From DQG towards DQG+T1+T2, one inequality at a time: sulfur tetrafluoride (SF₄), (4e, 4o)

The model geometry is C2v, with these bond lengths in Å: S–F1, S–F3 1.69; S–F2, S–F4 1.62. Angles: F1–S–F2 89°, F2–S–F4 100°. H is the Coulomb Hamiltonian of 4 electrons in the 4 natural orbitals of a ¹A₁ CASSCF/def2-SVP solution, with 24 inner orbitals (11 a₁, 2 a₂, 5 b₁, 6 b₂) kept full. This finite model is defined by its integrals in double precision, and its lower bounds say nothing about the continuum.

Orbitals (C2v labels; main atomic weights):
1 (a₁): σ(S–F2, S–F4); F2/F4 2p 68%, S 3p 24%
2 (b₁): σ(S–F2, S–F4); F2/F4 2p 76%, S 3p 19%
3 (a₁): σ*(S–F2, S–F4); S 3p 36%, F2/F4 2p 28%, non-valence 11%
4 (b₁): σ*(S–F2, S–F4); S 3p 50%, F2/F4 2p 20%, non-valence 23%

The determinant Φ with occupations |2200⟩ lies at −794.6731 hartree. E is H's lowest singlet eigenvalue, in millihartree (mEh) from there, and −E will be called the correlation energy. Starting from the DQG lower bound, how much does each short violated inequality of type T1 or T2 buy?

Energy bounds are rounded outwards (lower ones down, upper ones up). The gaps and percentages that follow come from the printed numbers, and are rounded up where marked ≤.

⟨H⟩ is linear in the one- and two-electron density matrices (the moments), so its minimum under conditions that every state obeys is a lower bound, here certified in interval arithmetic. The minimizing moments are called the optimum. With annihilators a, occupations n = a†a and their total N, ⟨B†B⟩ ≥ 0 for any linear combination B of monomials aa (D), a†a† (Q) or a†a (G). For aaa (T1) or a†aa (T2), the three-electron terms cancel in ⟨B†B + BB†⟩ ≥ 0. The moments are spin-invariant, and obey the sum rules ⟨X(N − 4)⟩ = ⟨XS_z⟩ = 0 for X = 1 or a†a.

Full CI (12 ¹A₁ functions) gives a state Ψ with the leading weights |2200⟩ 0.9690, |1111⟩ 0.0147, |0220⟩ 0.0055, |2020⟩ 0.0049, |2002⟩ 0.0037, |0202⟩ 0.0020 and occupations 1.970, 1.968, 0.036, 0.027. Ψ proves E ≤ −54.6716 and is numerically exact, so a lower bound's gap to that is its own slack. DQG gives E ≥ −54.898, a gap of 0.41% of the correlation energy, and DQG+T1+T2 gives E ≥ −54.6717 (≤ 0.00019%, in 0.05 s). Each step below finds a few monomials that expose a violation in the last optimum, imposes the condition on all their combinations (a small block of its matrix), and minimizes again. Progress is given as a share of the way from DQG to DQG+T1+T2. Moments are uncertified, and those of the DQG optimum include the occupations 1.969, 1.968, 0.036, 0.027.

Step 1. The optimum violates T2 on orbitals 1, 2 [σ(S–F2, S–F4)] and 3, 4 [σ*(S–F2, S–F4)]. Take B₁ = a†₂↓a₄↓a₁↑ and B₂ = a†₂↓a₃↓a₂↑ (braces are anticommutators).
rounded mean of | Ψ | DQG
{B₁†, B₁} = n₁↑(1−n₂↓)n₄↓ + (1−n₁↑)n₂↓(1−n₄↓) = n₂↓ − n₁↑n₂↓ + n₁↑n₄↓ − n₂↓n₄↓ | 0.00928 | 0.01139
{B₂†, B₂} = n₂↑(1−n₂↓)n₃↓ + (1−n₂↑)n₂↓(1−n₃↓) | 0.00687 | 0.00616
{B₁†, B₂} = [(1−n₂↓) + n₂↓]a†₁↑a†₄↓a₃↓a₂↑ = a†₁↑a†₄↓a₃↓a₂↑ | −0.00791 | −0.00866
In the last column the cross term's size exceeds the Cauchy–Schwarz limit √(0.01139×0.00616) = 0.00838. For B = 2B₁ + 3B₂, ⟨B†B + BB†⟩ = 4×0.01139 + 9×0.00616 − 12×0.00866 = −0.00292, against 0.00403 in Ψ. Then E ≥ −54.861, up by 0.037, and 16% of the way.

Step 2. The optimum violates T1 on orbitals 1, 2 [σ(S–F2, S–F4)] and 4 [σ*(S–F2, S–F4)]. Take B₁ = a₄↑a₁↓a₁↑ and B₂ = a₄↑a₂↓a₂↑.
rounded mean of | Ψ | after step 1
{B₁†, B₁} = n₁↑n₁↓n₄↑ + (1−n₁↑)(1−n₁↓)(1−n₄↑) = 1 − n₁↑ − n₁↓ − n₄↑ + n₁↑n₁↓ + n₁↑n₄↑ + n₁↓n₄↑ | 0.00924 | 0.01055
{B₂†, B₂} = n₂↑n₂↓n₄↑ + (1−n₂↑)(1−n₂↓)(1−n₄↑) | 0.00689 | 0.00670
{B₁†, B₂} = [n₄↑ + (1−n₄↑)]a†₁↑a†₁↓a₂↓a₂↑ = a†₁↑a†₁↓a₂↓a₂↑ | 0.00793 | 0.00868
In the last column the cross term's size exceeds the Cauchy–Schwarz limit √(0.01055×0.00670) = 0.00841. For B = 3B₁ − 4B₂, ⟨B†B + BB†⟩ = 9×0.01055 + 16×0.00670 − 24×0.00868 = −0.00617, against 0.00308 in Ψ. Then E ≥ −54.840, up by 0.021, and 26% of the way.

Step 3. The optimum violates T2 on orbitals 1, 2 [σ(S–F2, S–F4)] and 3, 4 [σ*(S–F2, S–F4)]. Take B₁ = a†₂↓a₄↓a₁↑ and B₂ = a†₁↓a₃↓a₁↑.
rounded mean of | Ψ | after step 2
{B₁†, B₁} = n₁↑(1−n₂↓)n₄↓ + (1−n₁↑)n₂↓(1−n₄↓) = n₂↓ − n₁↑n₂↓ + n₁↑n₄↓ − n₂↓n₄↓ | 0.00928 | 0.01032
{B₂†, B₂} = n₁↑(1−n₁↓)n₃↓ + (1−n₁↑)n₁↓(1−n₃↓) | 0.00782 | 0.00731
{B₁†, B₂} = −[n₁↑ + (1−n₁↑)]a†₁↓a†₄↓a₃↓a₂↓ = −a†₁↓a†₄↓a₃↓a₂↓ | 0.00844 | 0.00877
In the last column the cross term's size exceeds the Cauchy–Schwarz limit √(0.01032×0.00731) = 0.00869. For B = 4B₁ − 5B₂, ⟨B†B + BB†⟩ = 16×0.01032 + 25×0.00731 − 40×0.00877 = −0.00293, against 0.00638 in Ψ. Then E ≥ −54.824, up by 0.016, and 33% of the way.

Step 4. The optimum violates T1 on orbitals 1, 2 [σ(S–F2, S–F4)] and 3, 4 [σ*(S–F2, S–F4)]. Take B₁ = a₂↑a₁↓a₁↑, B₂ = a₃↓a₃↑a₂↑ and B₃ = a₄↓a₄↑a₂↑.
rounded mean of | Ψ | after step 3
{B₁†, B₁} = n₁↑n₁↓n₂↑ + (1−n₁↑)(1−n₁↓)(1−n₂↑) = 1 − n₁↑ − n₁↓ − n₂↑ + n₁↑n₁↓ + n₁↑n₂↑ + n₁↓n₂↑ | 0.96921 | 0.96895
{B₂†, B₂} = n₂↑n₃↑n₃↓ + (1−n₂↑)(1−n₃↑)(1−n₃↓) | 0.00924 | 0.01012
{B₃†, B₃} = n₂↑n₄↑n₄↓ + (1−n₂↑)(1−n₄↑)(1−n₄↓) | 0.00689 | 0.00688
{B₁†, B₂} = [n₂↑ + (1−n₂↑)]a†₁↑a†₁↓a₃↓a₃↑ = a†₁↑a†₁↓a₃↓a₃↑ | −0.07404 | −0.07740
{B₁†, B₃} = [n₂↑ + (1−n₂↑)]a†₁↑a†₁↓a₄↓a₄↑ = a†₁↑a†₁↓a₄↓a₄↑ | −0.04553 | −0.04482
{B₂†, B₃} = [n₂↑ + (1−n₂↑)]a†₃↑a†₃↓a₄↓a₄↑ = a†₃↑a†₃↓a₄↓a₄↑ | 0.00761 | 0.00806
For B = B₁ + 21B₂ − 19B₃, the last column gives ⟨B†B + BB†⟩ = 0.96895 + 441×0.01012 + 361×0.00688 − 42×0.07740 + 38×0.04482 − 798×0.00806 = −0.06397, against 0.07902 in Ψ. Then E ≥ −54.804, up by 0.020, and 42% of the way.

Step 5. The optimum violates T1 on orbitals 2 [σ(S–F2, S–F4)] and 3, 4 [σ*(S–F2, S–F4)]. Take B₁ = a₄↑a₃↓a₂↑ and B₂ = a₄↑a₃↑a₂↓.
rounded mean of | Ψ | after step 4
{B₁†, B₁} = n₂↑n₃↓n₄↑ + (1−n₂↑)(1−n₃↓)(1−n₄↑) = 1 − n₂↑ − n₃↓ − n₄↑ + n₂↑n₃↓ + n₂↑n₄↑ + n₃↓n₄↑ | 0.00684 | 0.00648
{B₂†, B₂} = n₂↓n₃↑n₄↑ + (1−n₂↓)(1−n₃↑)(1−n₄↑) | 0.00003 | −0.00002
{B₁†, B₂} = [n₄↑ + (1−n₄↑)]a†₂↑a†₃↓a₃↑a₂↓ = a†₂↑a†₃↓a₃↑a₂↓ | 0.00046 | 0.00054
The last column's −0.00002 for B₂ is already impossible, and the cross term makes it worse. For B = B₁ − 7B₂, ⟨B†B + BB†⟩ = 0.00648 − 49×0.00002 − 14×0.00054 = −0.00206, against 0.00187 in Ψ. Then E ≥ −54.792, up by 0.012, and 47% of the way.

Step 6. The optimum violates T1 on orbitals 1, 2 [σ(S–F2, S–F4)] and 3, 4 [σ*(S–F2, S–F4)]. Take B₁ = a₃↑a₂↓a₂↑ and B₂ = a₄↓a₂↑a₁↑.
rounded mean of | Ψ | after step 5
{B₁†, B₁} = n₂↑n₂↓n₃↑ + (1−n₂↑)(1−n₂↓)(1−n₃↑) = 1 − n₂↑ − n₂↓ − n₃↑ + n₂↑n₂↓ + n₂↑n₃↑ + n₂↓n₃↑ | 0.00925 | 0.00980
{B₂†, B₂} = n₁↑n₂↑n₄↓ + (1−n₁↑)(1−n₂↑)(1−n₄↓) | 0.00003 | 0.00001
{B₁†, B₂} = −[n₂↑ + (1−n₂↑)]a†₂↓a†₃↑a₄↓a₁↑ = −a†₂↓a†₃↑a₄↓a₁↑ | 0.00053 | 0.00068
For B = B₁ − 10B₂, the last column gives ⟨B†B + BB†⟩ = 0.00980 + 100×0.00001 − 20×0.00068 = −0.00280, against 0.00165 in Ψ. Then E ≥ −54.783, up by 0.009, and 51% of the way.

Step 7. The optimum violates T1 on orbitals 1, 2 [σ(S–F2, S–F4)] and 3, 4 [σ*(S–F2, S–F4)]. Take B₁ = a₃↓a₃↑a₂↑, B₂ = a₄↑a₃↓a₁↑ and B₃ = a₃↓a₂↑a₁↑.
rounded mean of | Ψ | after step 6
{B₁†, B₁} = n₂↑n₃↑n₃↓ + (1−n₂↑)(1−n₃↑)(1−n₃↓) = 1 − n₂↑ − n₃↑ − n₃↓ + n₂↑n₃↑ + n₂↑n₃↓ + n₃↑n₃↓ | 0.00924 | 0.00973
{B₂†, B₂} = n₁↑n₃↓n₄↑ + (1−n₁↑)(1−n₃↓)(1−n₄↑) | 0.00779 | 0.00756
{B₃†, B₃} = n₁↑n₂↑n₃↓ + (1−n₁↑)(1−n₂↑)(1−n₃↓) | 0.00004 | 0.00001
{B₁†, B₂} = −[n₃↓ + (1−n₃↓)]a†₂↑a†₃↑a₄↑a₁↑ = −a†₂↑a†₃↑a₄↑a₁↑ | 0.00844 | 0.00859
{B₁†, B₃} = −[n₂↑n₃↓ − (1−n₂↑)(1−n₃↓)]a†₃↑a₁↑ = (1 − n₂↑ − n₃↓)a†₃↑a₁↑ | 0.00014 | 0.00014
{B₂†, B₃} = −[n₁↑n₃↓ − (1−n₁↑)(1−n₃↓)]a†₄↑a₂↑ = (1 − n₁↑ − n₃↓)a†₄↑a₂↑ | 0.00014 | 0.00024
For B = 4B₁ − 5B₂ + 6B₃, the last column gives ⟨B†B + BB†⟩ = 16×0.00973 + 25×0.00756 + 36×0.00001 − 40×0.00859 + 48×0.00014 − 60×0.00024 = −0.00624, against 0.00475 in Ψ. Then E ≥ −54.773, up by 0.010, and 55% of the way.

Step 8. The optimum violates T1 on orbitals 1 [σ(S–F2, S–F4)] and 3, 4 [σ*(S–F2, S–F4)]. Take B₁ = a₄↓a₃↑a₁↑ and B₂ = a₄↑a₃↑a₁↓.
rounded mean of | Ψ | after step 7
{B₁†, B₁} = n₁↑n₃↑n₄↓ + (1−n₁↑)(1−n₃↑)(1−n₄↓) = 1 − n₁↑ − n₃↑ − n₄↓ + n₁↑n₃↑ + n₁↑n₄↓ + n₃↑n₄↓ | 0.00684 | 0.00649
{B₂†, B₂} = n₁↓n₃↑n₄↑ + (1−n₁↓)(1−n₃↑)(1−n₄↑) | 0.00004 | 0.00000
{B₁†, B₂} = [n₃↑ + (1−n₃↑)]a†₁↑a†₄↓a₄↑a₁↓ = a†₁↑a†₄↓a₄↑a₁↓ | 0.00046 | 0.00055
In the last column B₂ has a mean square of about zero, which by Cauchy–Schwarz leaves no room for such a cross term. For B = B₁ − 8B₂, ⟨B†B + BB†⟩ = 0.00649 + 64×0.00000 − 16×0.00055 = −0.00231, against 0.00204 in Ψ. Then E ≥ −54.759, up by 0.014, and 61% of the way.

Some later steps, taken in the same way:
step | type | the block's lowest eigenvalue | E ≥ | of the way | gap over −E
10 | T1 | −0.000035 | −54.732 | 73% | 0.11%
15 | T1 | −0.000009 | −54.708 | 84% | 0.067%
20 | T1 | −0.000003 | −54.702 | 87% | 0.056%
28 | T1 | −0.000002 | −54.697 | 89% | 0.046%

At step 10, withdrawing the block of step 1, 2, 3, 4, 5, 6, 7 or 8 would cost under 0.001, under 0.001, under 0.001, 0.022, under 0.001, 0.024, 0.001 or 0.004 mEh. After step 28 the search finds nothing more to add. After step 28, the whole matrices still have an eigenvalue of −0.00002 in T1 and −0.00005 in T2.